The Neumann gap of an undecomino

· · A · ·
· · B C ·
· D E F G
H I J K ·

With ∂ψ/∂n = 0 on the boundary of these 11 unit squares, the continuum −∇² has λ₁ = 0. Bound λ₂. Does the Payne–Weinberger bound for convex regions survive?

Bounds are rounded outwards (lower ones down, upper ones up). Widths come from the printed bounds.

Let m be the mean of ψ on a square. Over adjacent pairs, Σ(m − m′)² ≤ ∫|∇ψ|², and the variance within the squares is at most ∫|∇ψ|²/π². Adding the variances between and within them gives 1/λ₂ ≤ 1/a + 1/π², where a is the gap of the squares' graph Laplacian.

Dropping CF, IJ and JK leaves a tree. Join every pair of squares by its path. By Cauchy–Schwarz, 11/a is at most the largest total length of the paths through one link.

link | smaller side | sizes | each side's summed distances to it | total length
DE | DHI | 3, 8 | 3, 11 | 3×8 + 8×3 + 3×11 = 81
BE | ABC | 3, 8 | 2, 12 | 3×8 + 8×2 + 3×12 = 76
EF | FGK | 3, 8 | 2, 12 | 3×8 + 8×2 + 3×12 = 76
DI | HI | 2, 9 | 1, 19 | 2×9 + 9×1 + 2×19 = 65
HI | H | 1, 10 | 0, 28 | 10 + 28 = 38
AB | A | 1, 10 | 0, 21 | 10 + 21 = 31
BC | C | 1, 10 | 0, 21 | 10 + 21 = 31
FG | G | 1, 10 | 0, 21 | 10 + 21 = 31
FK | K | 1, 10 | 0, 21 | 10 + 21 = 31
EJ | J | 1, 10 | 0, 16 | 10 + 16 = 26

So a ≥ 11/81 and λ₂ ≥ 0.133. The full Laplacian has the diagonal (1, 3, 2, 2, 4, 4, 1, 1, 3, 3, 2). With 0.389 taken off it, the pivots are 0.611, 0.974, 0.585, 1.61, 0.162, −44.9, 0.633, 0.611, 0.367, 0.039, 1.47. Only F's is negative, so a > 0.389 and λ₂ ≥ 0.374. From above, try a bilinear ψ with these corner values:

  ·   · −15 −15   ·   ·
  ·   · −12 −11 −10   ·
  ·   9   1  −6  −9  −9
 22  15   7  −1  −6 −10
 21  18  10   1  −2   ·

Summed from A to K, ∫|∇ψ|² = (76 + 604 + 76 + 600 + 520 + 196 + 46 + 172 + 438 + 472 + 154)/6 = 559, ∫ψ² = (6358 + 2050 + 2950 + 2604 + 262 + 1186 + 2620 + 13078 + 5844 + 886 + 220)/36 = 6343/6 and ∫ψ = −5/4. Without its mean, ψ gives λ₂ ≤ 0.529. On triangles of diameter h, Crouzeix–Raviart elements with Liu's correction, and conforming linear ones, give these lower and upper bounds:

h | edges | lower | upper | width/upper | time
1 | 75 | 0.421 | 0.528 | 20% | 8 ms
1/2 | 282 | 0.449 | 0.488 | 8.0% | 10 ms
1/4 | 1092 | 0.459 | 0.475 | 3.4% | 30 ms
1/8 | 4296 | 0.4641 | 0.4698 | 1.2% | 0.2 s (also bounding λ₃ to λ₆)

The farthest corners are 5 apart across and 2 in height. For a convex region, Payne and Weinberger would give λ₂ ≥ π²/29 = 0.340. Here it happens to hold, since λ₂ ≥ 0.4641.